Exactly solvable pieces for the spin-1/2 Heisenberg model on a 1/4-depleted triangular lattice, J = (1, 1, 1, 1)

Spins 1/2 sit on an infinite triangular lattice with 1/4 of its sites removed. Its 2D cell has nine sites (A1 to A6, B1 to B3), and B2(−1,0) is B2 shifted by (−1,0) cells. Each cell's 21 bonds form four symmetry classes:
class 1, J₁ = 1: A1–A5, A2–A6, A3–A4 (making dimers)
class 2, J₂ = 1: A1–B1, A2–B2, A3–B3, A4–B2(−1,0), A5–B3(1,−1), A6–B1(0,1) (making three-site paths)
class 3, J₃ = 1: A1–B2, A2–B3, A3–B1, A4–B1, A5–B2, A6–B3 (making three-site paths)
class 4, J₄ = 1: A1–A2, A1–A3, A2–A3, A4–A5(−1,0), A4–A6(0,−1), A5–A6(1,−1) (making triangles)
H = Σ J Sᵢ·Sⱼ counts each bond once, with ħ = 1. Bound the ground-state energy per site, e.

Decimal bounds are rounded outwards (lower ones down, upper ones up). Gaps and percentages come from the printed numbers.

Let cₖ be the mean of ⟨S·S⟩ over class k. The classes have 1/3, 2/3, 2/3 and 2/3 bonds per site, so e = (1/3)c₁ + (2/3)c₂ + (2/3)c₃ + (2/3)c₄. An operator inequality on a small piece, averaged over its symmetry copies, constrains c₁, c₂, c₃ and c₄ in any state. Minimizing e under such constraints gives a lower bound. A piece's sites are numbered as listed, and a sum of spins shares its letter with its quantum number.

Single bonds allow −3/4 ≤ c₁, c₂, c₃, c₄ ≤ 1/4, so e ≥ −7/4, with the optimum c = (−3/4, −3/4, −3/4, −3/4).

Stars.
(a) On the four-arm star {B1, A1, A3, A4, A6(0,−1)}, K = S₂+S₃+S₄+S₅ and T = S₁+K give S₁·K = (1/2)T(T+1) − (1/2)K(K+1) − 3/8, with minimum −3/2 at (K, T) = (2, 3/2) (next −1 at (1, 1/2), then 0 at (0, 1/2)). Its bonds 1–2, 1–5 (class 2) and 1–3, 1–4 (class 3) give 2c₂ + 2c₃ ≥ −3/2, which the last optimum's −3 violates.
(b) On the five-arm star {A1, A2, A3, A5, B1, B2}, K = S₂+…+S₆ and T = S₁+K give S₁·K = (1/2)T(T+1) − (1/2)K(K+1) − 3/8, with minimum −7/4 at (K, T) = (5/2, 2) (next −5/4 at (3/2, 1), then −3/4 at (1/2, 0)). Its bonds 1–4 (class 1), 1–5 (class 2), 1–6 (class 3) and 1–2, 1–3 (class 4) give c₁ + c₂ + c₃ + 2c₄ ≥ −7/4, which the last optimum's −15/4 violates.
By (a) and (b), e = (1/6)(2c₂ + 2c₃) + (1/3)(c₁ + c₂ + c₃ + 2c₄) ≥ −1/4 − 7/12 = −5/6, now at c = (−1/2, −1/4, −1/2, −1/4).

Simplices.
(c) On the triangle {A1, A5, B2}, T = S₁+S₂+S₃ gives S₁·S₂ + S₁·S₃ + S₂·S₃ = (1/2)T(T+1) − 9/8, with minimum −3/4 at T = 1/2 (next 3/4 at 3/2). Its bonds 1–2 (class 1) and 1–3, 2–3 (class 3) give c₁ + 2c₃ ≥ −3/4, which the last optimum's −3/2 violates.
(d) The triangle {A1, A2, B2} has the levels of (c). Its bonds 2–3 (class 2), 1–3 (class 3) and 1–2 (class 4) give c₂ + c₃ + c₄ ≥ −3/4, which the last optimum's −1 violates.
The new optimum also rests on a piece of an earlier kind.
(e) On the three-arm star {A1, A2, A5, B1}, K = S₂+S₃+S₄ and T = S₁+K give S₁·K = (1/2)T(T+1) − (1/2)K(K+1) − 3/8, with minimum −5/4 at (K, T) = (3/2, 1) (next −3/4 at (1/2, 0), then 1/4 at (1/2, 1)). Its bonds 1–3 (class 1), 1–4 (class 2) and 1–2 (class 4) give c₁ + c₂ + c₄ ≥ −5/4, which the last optimum's −1 satisfies.
By (e), (c) and (d), e = (2/9)(c₁ + c₂ + c₄) + (1/9)(c₁ + 2c₃) + (4/9)(c₂ + c₃ + c₄) ≥ −5/18 − 1/12 − 1/3 = −25/36, now at c = (−7/12, −5/12, −1/12, −1/4).

Complete multipartite pieces gain nothing, as c = (−7/12, −5/12, −1/12, −1/4) still satisfies both inequalities kept for these pieces: c₂ + c₃ + 2c₄ ≥ −2, from equal weights on the square {A1, A2, A3, B2} (opposite corners first); and c₁ + c₂ + c₃ + c₄ ≥ −2, from equal weights on the square {A1, A4, A3, B1} (opposite corners first).

Pieces with weighted inner bonds.
(f) On the 5-site piece {A1, A5, B1, A2, B2}, K = S₄+S₅, L = S₂+S₃+K and T = S₁+L give 2S₁·L + S₄·S₅ = T(T+1) − L(L+1) + (1/2)K(K+1) − 3/2, with minimum −11/4 at (K, L, T) = (0, 1, 1/2) and (1, 2, 3/2) (next −7/4 at (1, 1, 1/2)). Its bonds 1–2 (class 1), 1–3, 4–5 (class 2), 1–5 (class 3) and 1–4 (class 4), counted with their weights, give 2c₁ + 3c₂ + 2c₃ + 2c₄ ≥ −11/4, which the last optimum's −37/12 violates.
(g) On the bow tie {A1, A3, B1, A5, B2}, K = S₂+S₃, L = S₄+S₅, M = K+L and T = S₁+M give 2S₁·M + S₄·S₅ + S₂·S₃ = T(T+1) − M(M+1) + (1/2)L(L+1) + (1/2)K(K+1) − 9/4, with minimum −5/2 at (K, L, M, T) = (0, 1, 1, 1/2) and (1, 1, 2, 3/2) (next −3/2 at (0, 0, 0, 1/2) and (1, 1, 1, 1/2)), up to swapping like groups of sites. Its bonds 1–4 (class 1), 1–3 (class 2), 1–5, 2–3, 4–5 (class 3) and 1–2 (class 4), counted with their weights, give 2c₁ + 2c₂ + 4c₃ + 2c₄ ≥ −5/2, which the last optimum's −17/6 violates.
(h) The bow tie {B1, A1, A3, A4, A6(0,−1)} has the levels of (g). Its bonds 1–2, 1–5 (class 2), 1–3, 1–4 (class 3) and 2–3, 4–5 (class 4), counted with their weights, give 4c₂ + 4c₃ + 2c₄ ≥ −5/2, which the last optimum's −5/2 just meets.
(i) On the 5-site piece {A1, A5, A3, A2, B1}, K = S₄+S₅, L = S₃+K, M = S₂+L and T = S₁+M give 3S₁·M + S₃·K = (3/2)T(T+1) − (3/2)M(M+1) + (1/2)L(L+1) − (1/2)K(K+1) − 3/2, with minimum −4 at (K, L, M, T) = (1, 1/2, 1, 1/2) and (1, 3/2, 2, 3/2) (next −3 at (0, 1/2, 1, 1/2)). Its bonds 1–2 (class 1), 1–5 (class 2), 3–5 (class 3) and 1–3, 1–4, 3–4 (class 4), counted with their weights, give 3c₁ + 3c₂ + c₃ + 7c₄ ≥ −4, which the last optimum's −29/6 violates.
By (f), (g), (h) and (i), e = (1/29)(2c₁ + 3c₂ + 2c₃ + 2c₄) + (11/174)(2c₁ + 2c₂ + 4c₃ + 2c₄) + (13/174)(4c₂ + 4c₃ + 2c₄) + (4/87)(3c₁ + 3c₂ + c₃ + 7c₄) ≥ −11/116 − 55/348 − 65/348 − 16/87 = −217/348, now at c = (−51/116, −51/116, −11/116, −21/116).

Trial states give upper bounds.
Point the spins in a plane, with A1 at 0°, A2 at 120°, A3 at 240°, A4 at 40°, A5 at 160°, A6 at 280°, B1 at 140°, B2 at 260°, B3 at 20° in every cell. Then c₁ = (1/4)cos 160°, c₂ = (1/4)cos 140°, c₃ = (1/4)cos 100° and c₄ = (1/4)cos 120°, so e ≤ −0.3182.
Put A3, A5, A6 and B2 down and A1, A2, A4, B1 and B3 up in every cell. Then 3 of 3, 5 of 6, 3 of 6 and 4 of 6 bonds are antiparallel, so c = (−1/4, −1/6, 0, −1/12) and e ≤ −1/4 = −0.25.
On each antiparallel bond, with i up and j down, now apply exp(−2iθ SˣᵢSʸⱼ), and write s = sin θ, u = cos θ. These gates commute, and a partner of spin S shortens a site's mean spin by u^(2S). Summing 2S over a site's partners gives m = 3 (A1, A2, A5, B2, B3), 5 (A3), 4 (A4, A6) and 2 (B1). With g = uᵐ⁻¹, a gated bond's ⟨S·S⟩ is multiplied by gᵢgⱼ + s(gᵢ + gⱼ), and any other's by u^(2S) for each partner that its ends don't share:
  c₁ = −(1/12)u⁴ − (1/12)u⁵ − (1/12)u⁷ − (1/4)su² − (1/6)su³ − (1/12)su⁴
  c₂ = (1/24)u³ − (1/8)u⁴ − (1/24)u⁵ − (1/24)u⁶ − (1/24)su − (1/4)su² − (1/12)su³ − (1/24)su⁴
  c₃ = (1/8)u² − (1/24)u⁴ − (1/12)u⁵ − (1/24)su − (1/8)su² − (1/24)su³ − (1/24)su⁴
  c₄ = (1/24)u² + (1/24)u³ − (1/24)u⁵ − (1/8)u⁶ − (1/8)su² − (1/8)su³ − (1/12)su⁴
At s = 0.35, c ≈ (−0.32421, −0.24585, −0.05777, −0.14051) and e ≤ −0.4041.
Or isolate the braced square {A1, B2, A2, A5}, the bond {A3, A4} and the two-arm star {A6, B3, B1(0,1)}, repeated in every cell. Rotation-averaged ground states make all other bonds vanish. On {A1, B2, A2, A5}, K = S₃+S₄ and T = S₁+S₂+K give S₁·S₂ + S₁·K + S₂·K = (1/2)T(T+1) − (1/2)K(K+1) − 3/4, with minimum −7/4 at (K, T) = (1, 0). On {A6, B3, B1(0,1)}, K = S₂+S₃ and T = S₁+K give S₁·K = (1/2)T(T+1) − (1/2)K(K+1) − 3/8, with minimum −1 at (K, T) = (1, 1/2). So e ≤ (−7/4 − 3/4 − 1)/9 = −7/18 < −0.3888.

Each row keeps the pieces above it, except in the last column. Gaps run from the exact fractions above to the −0.4041 of the gated state, relative to its magnitude.
pieces added | inequalities kept for these pieces (the strongest for each left side) | e ≥ | gap | e ≥ from these and single bonds
single bonds | 8 | −1.7500 | 333% | −1.7500
stars | 23 | −0.8334 | 106% | −0.8334
simplices | 3 | −0.6945 | 72% | −0.7500
complete multipartite pieces | 2 | −0.6945 | 72% | −1.2500
pieces with weighted inner bonds | 86 | −0.6236 | 54% | −0.6236
The last column also rests on:
  for simplices, e = (1/3)c₁ + (2/3)(c₂ + c₃ + c₄) ≥ −1/4 − 1/2 = −3/4
  for complete multipartite pieces, e = (1/6)c₂ + (1/6)c₃ + (1/6)(c₂ + c₃ + 2c₄) + (1/3)(c₁ + c₂ + c₃ + c₄) ≥ −1/8 − 1/8 − 1/3 − 2/3 = −5/4
Of the inequalities kept in all rows together, 103 aren't printed above, as no bound in the table needs them.

So −0.6236 ≤ e ≤ −0.4041. The gated state leaves slack 0.9675 in (f), 0.8478 in (g), 1.0045 in (h) and 1.2485 in (i). Multiplied by 1/29, 11/174, 13/174 and 4/87, that is 15.2%, 24.4%, 34.2% and 26.2% of the gap of 0.2195. With e ≤ −0.4041, single bonds and the lettered inequalities force c₃ ≥ −0.500.

Varying J₃ alone also uses:
  c₁ + c₂ ≥ −1, from equal weights on the two-arm star {A1, A5, B1}
  2c₂ ≥ −1, from equal weights on the two-arm star {B1, A1, A6(0,−1)}
  2c₁ + 2c₂ + c₃ + 2c₄ ≥ −9/4, from weights 2 (1–2, 1–3, 1–4) and 1 (3–4) on the tailed triangle {A1, A5, A3, B1}
  2c₁ + 2c₂ + 5c₄ ≥ −11/4, from weights 2 (1–2, 1–3, 1–4, 1–5) and 1 (4–5) on the 5-site piece {A1, A5, B1, A2, A3}
The bound is then a broken line:
J₃ | optimal c | e ≥
0 to 3/16 | (−1/2, −1/2, 1/20, −3/20) | −3/5 + (1/30)J₃
3/16 to 1/4 | (−15/32, −1/2, 0, −5/32) | −19/32
1/4 to 27/38 | (−33/80, −1/2, −3/80, −7/40) | −47/80 − (1/40)J₃
27/38 to 19/16 | (−51/116, −51/116, −11/116, −21/116) | −65/116 − (11/174)J₃
19/16 to 3/2 | (−7/20, −7/20, −3/20, −1/4) | −31/60 − (1/10)J₃
3/2 to 2 | (−1/4, −1/4, −1/4, −1/4) | −5/12 − (1/6)J₃